A lower bound worked in full for cyclic CH₄N₂ with C–N at 1.6 Å, (4e, 4o)

The model geometry is C2, with these bond lengths in Å: each C–N 1.43; N1–N2 1.46; C–H1, C–H2 1.09; N1–H3, N2–H4 1.02. Angles: H1–C–N1 115°, H2–C–N1 120°, H3–N1–C 110°. Dihedrals: N2–C–N1–H3 −97°, H1–C–N1–N2 about −112°, H2–C–N1–N2 about 104°. From there C–N1 and C–N2 are set to 1.6 Å, with the other exactly given coordinates fixed. H is the Coulomb Hamiltonian of 4 electrons in the 4 natural orbitals of a ¹A CASSCF/def2-SVP solution, with 10 inner orbitals (6 a, 4 b) kept full.

Orbitals (C2 labels; main atomic weights):
1 (a): σ(C–N); N 2p 62%, C 2p 26%
2 (b): σ(C–N); N 2p 49%, C 2p 48%
3 (b): σ*(C–N); C 2p 49%, N 2p 46%
4 (a): σ*(C–N); C 2p 34%, N 2p 32%, C 2s 24%

With E_pq = Σ_σ a†_pσ a_qσ, and leaving out the constant energy of the nuclei and inner orbitals, H = Σ h_pq E_pq + ½ Σ (pq|rs)(E_pq E_rs − δ_qr E_ps). The integrals below, rounded to whole millihartrees (mEh), define this finite model, whose lower bounds say nothing about the continuum. Those not related to them by permutation symmetry are zero.
h₁₁ = −2068, h₂₂ = −1751, h₃₃ = −1372, h₄₄ = −1385, h₁₄ = 96, h₂₃ = −21
(11|11) = 535, (22|22) = 464, (33|33) = 522, (44|44) = 602, (11|22) = 474, (11|33) = 485, (11|44) = 546, (22|33) = 481, (22|44) = 497, (33|44) = 529
(12|12) = 108, (13|13) = 65, (14|14) = 127, (23|23) = 135, (24|24) = 59, (34|34) = 110
(11|14) = −21, (11|23) = −25, (12|13) = −54, (12|24) = 32, (12|34) = −102, (13|24) = −59, (13|34) = 55, (14|22) = −25, (14|23) = −111, (14|33) = −25, (14|44) = −62, (22|23) = 17, (23|33) = 27, (23|44) = 16, (24|34) = −34

Enclose its lowest singlet energy E by a trial state and a certificate short enough to check.

Energy bounds are rounded outwards (lower ones down, upper ones up), and floors on eigenvalues and the certificate's constant are rounded down. Gaps come from the printed energies.

The determinant Φ with occupations |2200⟩ has E₀ = 2h₁₁ + 2h₂₂ + (11|11) + (22|22) + 4(11|22) − 2(12|12) = −4959. These orthogonal functions have its spin:
E₃₂²Φ/2, with coupling to Φ (23|23) = 135, lies −2h₂₂ + 2h₃₃ − (22|22) + (33|33) − 4(11|22) + 4(11|33) + 2(12|12) − 2(13|13) = 946 above it
E₃₂E₄₁Φ, with squared norm 4 and coupling to Φ −2(13|24) + 4(14|23) = −326
E₄₁²Φ/2, with coupling to Φ (14|14) = 127
E₃₁²Φ/2, with coupling to Φ (13|13) = 65
E₄₂²Φ/2, with coupling to Φ (24|24) = 59
On Φ and these, H − E₀ has the lower triangle [0; 135, 946; −326, −240, 5944; 127, 0, −240, 1623; 65, 108, 322, 110, 1353; 59, 110, 322, 108, 0, 1120]. The coefficients 1, −0.11, 0.05, −0.06, −0.04, −0.05 give E ≤ −4959 − 47.0074/1.0298 ≤ −5004.64. Full CI, which is numerically exact, gives E ≤ −5019.029, so the correlation energy E₀ − E is 60.029 mEh.

On 4 electrons, H is a sum over pairs of K = (h + h′)/3 + v, where h and h′ act on the pair's two electrons and v is their repulsion. A singlet has on average 3 singlet and 3 triplet pairs. Each costs at least K's lowest eigenvalue for its spin (the D condition). The normalized pair 11 has 2×(−2068)/3 + 535 = −843.7, and 12 has (−2068 − 1751)/3 + 474 ± 108. Here are K's blocks, as rounded lower triangles, each with a floor on its eigenvalues that was proved by exact elimination.
Singlet 11, 14, 22, 23, 33, 44: [−843.7; 15.6, −478.0; 108.0, 45.3, −703.3; −76.4, −161.0, 14.1, −425.0; 65.0, 77.8, 135.0, 28.3, −392.7; 127.0, −42.4, 59.0, −48.1, 110.0, −321.3] ≥ −925.4
Singlet 12, 13, 24, 34: [−691.0; −86.0, −596.7; 39.0, −213.0, −489.3; −170.0, 62.0, −25.0, −280.0] ≥ −794.2
Triplet 12, 13, 24, 34: [−907.0; 22.0, −726.7; 25.0, 9.0, −607.3; 52.0, 48.0, 43.0, −500.0] ≥ −916.2
Triplet 14, 23: [−732.0; −43.0, −695.0] ≥ −760.4
So E ≥ −3×925.4 − 3×916.2 = −5524.8, a gap of 843% of the correlation energy.

Holes give the Q condition. The full shell has the Fock elements F₁₁ = −2068 + 535 + 2×474 − 108 + 2×485 − 65 + 2×546 − 127 = 1177, F₂₂ = −1751 + 464 + 2×474 − 108 + 2×481 − 135 + 2×497 − 59 = 1315, F₃₃ = −1372 + 522 + 2×485 − 65 + 2×481 − 135 + 2×529 − 110 = 1830, F₄₄ = −1385 + 602 + 2×546 − 127 + 2×497 − 59 + 2×529 − 110 = 2065, F₁₄ = −174 and F₂₃ = 93, and the energy tr(h + F) = −189. Its 4 holes have −F for h and the same repulsion, and form 3 singlet and 3 triplet pairs.
Singlet 11, 14, 22, 23, 33, 44: [−249.7; 52.3, −407.7; 108.0, 45.3, −412.7; −76.4, −161.0, −19.8, −432.3; 65.0, 77.8, 135.0, −5.7, −698.0; 127.0, −5.7, 59.0, −48.1, 110.0, −774.7] ≥ −875.1
Singlet 12, 13, 24, 34: [−248.7; −110.0, −452.3; 65.0, −213.0, −570.7; −170.0, 88.0, −49.0, −659.3] ≥ −739.7
Triplet 12, 13, 24, 34: [−464.7; −2.0, −582.3; −1.0, 9.0, −688.7; 52.0, 22.0, 19.0, −879.3] ≥ −889.1
Triplet 14, 23: [−661.7; −43.0, −702.3] ≥ −729.6
So E ≥ −189 − 3×875.1 − 3×889.1 = −5481.6, a gap of 771%.

Subtracting squares first does better. Let γ_pq = ⟨E_pq⟩ and Γ_pq,rs = Σ_στ ⟨a†_pσ a†_qτ a_sτ a_rσ⟩ = Γ_qp,sr = Γ_rs,pq in a real state, so that ⟨H⟩ = Σ h_pq γ_pq + ½ Σ (pr|qs) Γ_pq,rs. ‖B‖² is ⟨B†B⟩ summed over any spin components, P†_pq = a†_p↑a†_q↓ + a†_q↑a†_p↓ (one term if p = q), and T†_pq creates a normalized triplet pair.
s₁ = ‖P†₁₂ − 0.41P†₁₃ + 0.23P†₂₄ − 0.14P†₃₄‖² = 2.4812 − 1.1681γ₁₁ − 1.0529γ₂₂ − 0.1877γ₃₃ − 0.0725γ₄₄ − 0.5748γ₁₄ + 0.8844γ₂₃ + Γ₁₂,₁₂ + Γ₁₂,₂₁ + 0.1681Γ₁₃,₁₃ + 0.1681Γ₁₃,₃₁ + 0.0529Γ₂₄,₂₄ + 0.0529Γ₂₄,₄₂ + 0.0196Γ₃₄,₃₄ + 0.0196Γ₃₄,₄₃ − 0.82Γ₁₂,₁₃ + 0.46Γ₁₂,₂₄ − 0.82Γ₁₂,₃₁ − 0.28Γ₁₂,₃₄ + 0.46Γ₁₂,₄₂ − 0.28Γ₁₂,₄₃ − 0.1886Γ₁₃,₂₄ + 0.1148Γ₁₃,₃₄ − 0.1886Γ₁₃,₄₂ + 0.1148Γ₁₃,₄₃ − 0.0644Γ₂₄,₃₄ − 0.0644Γ₂₄,₄₃
s₂ = ‖P†₁₁ + 0.69P†₂₂ + 0.15P†₃₃ + 0.15P†₄₄‖² = 1.5211 − γ₁₁ − 0.4761γ₂₂ − 0.0225γ₃₃ − 0.0225γ₄₄ + 0.5Γ₁₁,₁₁ + 0.23805Γ₂₂,₂₂ + 0.01125Γ₃₃,₃₃ + 0.01125Γ₄₄,₄₄ + 0.69Γ₁₁,₂₂ + 0.15Γ₁₁,₃₃ + 0.15Γ₁₁,₄₄ + 0.1035Γ₂₂,₃₃ + 0.1035Γ₂₂,₄₄ + 0.0225Γ₃₃,₄₄
s₃ = ‖T†₁₃ − 0.59T†₂₄‖² = 4.0443 − 1.5γ₁₁ − 0.52215γ₂₂ − 1.5γ₃₃ − 0.52215γ₄₄ + 0.5Γ₁₃,₁₃ − 0.5Γ₁₃,₃₁ + 0.17405Γ₂₄,₂₄ − 0.17405Γ₂₄,₄₂ − 0.59Γ₁₃,₂₄ + 0.59Γ₁₃,₄₂
s₄ = ‖E₂₃ − 0.99E₁₄ + 0.24E₃₂ − 0.21E₄₁‖² = 0.0441γ₁₁ + 0.0576γ₂₂ + γ₃₃ + 0.9801γ₄₄ + 1.0242Γ₁₄,₄₁ + 1.0576Γ₂₃,₃₂ + 0.4158Γ₁₁,₄₄ − 0.8952Γ₁₂,₄₃ − 2.0808Γ₁₃,₄₂ + 0.48Γ₂₂,₃₃
s₅ = ‖E₂₄ − 0.97E₁₃ − 0.09E₃₁ + 0.08E₄₂‖² = 0.0081γ₁₁ + 0.0064γ₂₂ + 0.9409γ₃₃ + γ₄₄ + 0.949Γ₁₃,₃₁ + 1.0064Γ₂₄,₄₂ + 0.1746Γ₁₁,₃₃ − 0.3352Γ₁₂,₃₄ − 1.9544Γ₁₄,₃₂ + 0.16Γ₂₂,₄₄
s₆ = ‖P†₁₁ − 0.56P†₂₃ + 0.38P†₁₄ + 0.11P†₄₄‖² = 1.9281 − 1.1444γ₁₁ − 0.3136γ₂₂ − 0.3136γ₃₃ − 0.1565γ₄₄ − 0.8436γ₁₄ + 0.5Γ₁₁,₁₁ + 0.1444Γ₁₄,₁₄ + 0.1444Γ₁₄,₄₁ + 0.3136Γ₂₃,₂₃ + 0.3136Γ₂₃,₃₂ + 0.00605Γ₄₄,₄₄ + 0.76Γ₁₁,₁₄ − 1.12Γ₁₁,₂₃ + 0.11Γ₁₁,₄₄ − 0.4256Γ₁₄,₂₃ − 0.4256Γ₁₄,₃₂ + 0.0836Γ₁₄,₄₄ − 0.1232Γ₂₃,₄₄
s₇ = ‖E₁₃ + 0.43E₄₃ − 0.05E₄₂‖² = 0.0025γ₂₂ + 1.1849γ₃₃ − 0.043γ₂₃ + Γ₁₃,₃₁ + 0.0025Γ₂₄,₄₂ + 0.1849Γ₃₄,₄₃ − 0.1Γ₁₂,₃₄ + 0.86Γ₁₃,₃₄ − 0.043Γ₂₄,₄₃
s₈ = ‖P†₂₂ + 0.99P†₁₄ − 0.43P†₂₃ + 0.15P†₃₃‖² = 3.3525 − 0.9801γ₁₁ − 1.1849γ₂₂ − 0.2074γ₃₃ − 0.9801γ₄₄ + 0.989γ₂₃ + 0.9801Γ₁₄,₁₄ + 0.9801Γ₁₄,₄₁ + 0.5Γ₂₂,₂₂ + 0.1849Γ₂₃,₂₃ + 0.1849Γ₂₃,₃₂ + 0.01125Γ₃₃,₃₃ + 1.98Γ₁₄,₂₂ − 0.8514Γ₁₄,₂₃ − 0.8514Γ₁₄,₃₂ + 0.297Γ₁₄,₃₃ − 0.86Γ₂₂,₂₃ + 0.15Γ₂₂,₃₃ − 0.129Γ₂₃,₃₃

In ⟨H⟩ − 126s₁ − 151s₂ − 262.4s₃ − 169.8s₄ − 122.5s₅ − 90s₆ − 76.3s₇ − 26s₈, these coefficients change:
constant: −2.4812×126 − 1.5211×151 − 4.0443×262.4 − 1.9281×90 − 3.3525×26 ≥ −1864.24
γ₁₁: −2068 + 1.1681×126 + 151 + 1.5×262.4 − 0.0441×169.8 − 0.0081×122.5 + 1.1444×90 + 0.9801×26 ≈ −1256.22
γ₂₂: −1751 + 1.0529×126 + 0.4761×151 + 0.52215×262.4 − 0.0576×169.8 − 0.0064×122.5 + 0.3136×90 − 0.0025×76.3 + 1.1849×26 ≈ −1361.16
γ₃₃: −1372 + 0.1877×126 + 0.0225×151 + 1.5×262.4 − 169.8 − 0.9409×122.5 + 0.3136×90 − 1.1849×76.3 + 0.2074×26 ≈ −1293.2
γ₄₄: −1385 + 0.0725×126 + 0.0225×151 + 0.52215×262.4 − 0.9801×169.8 − 122.5 + 0.1565×90 + 0.9801×26 ≈ −1484.81
γ₁₄: 192 + 0.5748×126 + 0.8436×90 ≈ 340.35
γ₂₃: −42 − 0.8844×126 + 0.043×76.3 − 0.989×26 ≈ −175.87
Γ₁₁,₁₁: 267.5 − 0.5×151 − 0.5×90 = 147
Γ₁₂,₁₂: 474 − 126 = 348
Γ₁₂,₂₁: 108 − 126 = −18
Γ₁₃,₁₃: 485 − 0.1681×126 − 0.5×262.4 ≈ 332.62
Γ₁₃,₃₁: 65 − 0.1681×126 + 0.5×262.4 − 0.949×122.5 − 76.3 ≈ −17.53
Γ₁₄,₁₄: 546 − 0.1444×90 − 0.9801×26 ≈ 507.52
Γ₁₄,₄₁: 127 − 1.0242×169.8 − 0.1444×90 − 0.9801×26 ≈ −85.39
Γ₂₂,₂₂: 232 − 0.23805×151 − 0.5×26 ≈ 183.05
Γ₂₃,₂₃: 481 − 0.3136×90 − 0.1849×26 ≈ 447.97
Γ₂₃,₃₂: 135 − 1.0576×169.8 − 0.3136×90 − 0.1849×26 ≈ −77.61
Γ₂₄,₂₄: 497 − 0.0529×126 − 0.17405×262.4 ≈ 444.66
Γ₂₄,₄₂: 59 − 0.0529×126 + 0.17405×262.4 − 1.0064×122.5 − 0.0025×76.3 ≈ −25.47
Γ₃₃,₃₃: 261 − 0.01125×151 − 0.01125×26 ≈ 259.01
Γ₃₄,₃₄: 529 − 0.0196×126 ≈ 526.53
Γ₃₄,₄₃: 110 − 0.0196×126 − 0.1849×76.3 ≈ 93.42
Γ₄₄,₄₄: 301 − 0.01125×151 − 0.00605×90 ≈ 298.76
Γ₁₁,₁₄: −42 − 0.76×90 = −110.4
Γ₁₁,₂₂: 108 − 0.69×151 = 3.81
Γ₁₁,₂₃: −108 + 1.12×90 = −7.2
Γ₁₁,₃₃: 65 − 0.15×151 − 0.1746×122.5 ≈ 20.96
Γ₁₁,₄₄: 127 − 0.15×151 − 0.4158×169.8 − 0.11×90 ≈ 23.85
Γ₁₂,₁₃: −50 + 0.82×126 = 53.32
Γ₁₂,₂₄: 64 − 0.46×126 = 6.04
Γ₁₂,₃₁: −108 + 0.82×126 = −4.68
Γ₁₂,₃₄: −118 + 0.28×126 + 0.3352×122.5 + 0.1×76.3 ≈ −34.03
Γ₁₂,₄₂: −50 − 0.46×126 = −107.96
Γ₁₂,₄₃: −222 + 0.28×126 + 0.8952×169.8 ≈ −34.72
Γ₁₃,₂₄: −204 + 0.1886×126 + 0.59×262.4 ≈ −25.42
Γ₁₃,₃₄: 110 − 0.1148×126 − 0.86×76.3 ≈ 29.92
Γ₁₃,₄₂: −222 + 0.1886×126 − 0.59×262.4 + 2.0808×169.8 ≈ 0.27
Γ₁₃,₄₃: −50 − 0.1148×126 ≈ −64.46
Γ₁₄,₂₂: 64 − 1.98×26 = 12.52
Γ₁₄,₂₃: −204 + 0.4256×90 + 0.8514×26 ≈ −143.56
Γ₁₄,₃₂: −118 + 1.9544×122.5 + 0.4256×90 + 0.8514×26 ≈ 181.85
Γ₁₄,₃₃: 110 − 0.297×26 ≈ 102.28
Γ₁₄,₄₄: −124 − 0.0836×90 ≈ −131.52
Γ₂₂,₂₃: 34 + 0.86×26 = 56.36
Γ₂₂,₃₃: 135 − 0.1035×151 − 0.48×169.8 − 0.15×26 ≈ 33.97
Γ₂₂,₄₄: 59 − 0.1035×151 − 0.16×122.5 ≈ 23.77
Γ₂₃,₃₃: 54 + 0.129×26 ≈ 57.35
Γ₂₃,₄₄: −68 + 0.1232×90 ≈ −56.91
Γ₂₄,₃₄: 32 + 0.0644×126 ≈ 40.11
Γ₂₄,₄₃: −68 + 0.0644×126 + 0.043×76.3 ≈ −56.6
Γ₃₃,₄₄: 110 − 0.0225×151 ≈ 106.6
Sharing each, unrounded, among its equal moments gives new integrals, and a new K.
Singlet 11, 14, 22, 23, 33, 44: [−543.48; 2.16, −491.54; 3.81, 8.85, −541.33; −5.09, 19.15, −1.60, −514.43; 20.96, 72.32, 33.97, −0.90, −344.12; 23.85, −12.78, 23.77, −40.24, 106.60, −392.36] ≥ −547.96
Singlet 12, 13, 24, 34: [−542.46; −4.99, −534.72; 5.76, −12.58, −529.46; −34.37, 39.45, −37.56, −306.05] ≥ −547.60
Triplet 12, 13, 24, 34: [−506.46; −0.31, −499.66; 0.28, −12.84, −478.52; 0.34, −9.53, 19.05, −492.90] ≥ −506.52
Triplet 14, 23: [−320.77; −162.71, −359.21] ≥ −503.84
So E ≥ −1864.24 − 3×547.96 − 3×506.52 = −5027.68, a gap of 14%, and with the short trial state −5027.68 ≤ E ≤ −5004.64.

What each square buys, with the weights optimized afresh each time:
square | E ≥ with those up to it | E ≥ with all but it
s₁ | −5321 | −5292
s₂ | −5256 | −5222
s₃ | −5191.8 | −5150.1
s₄ | −5140.3 | −5144.0
s₅ | −5102.7 | −5061.0
s₆ | −5074.8 | −5082.9
s₇ | −5052.7 | −5074.3
s₈ | −5026.2 | −5052.7

A semidefinite program over all squares of aa, a†a† and a†a (DQG) certifies −5020.740 (a gap of 2.9%, in 0.02 s). Adding T1 and T2′, the sums of two squares of cubic operators whose three-electron terms cancel, gives −5019.056 (a gap of 0.045%, in 0.08 s).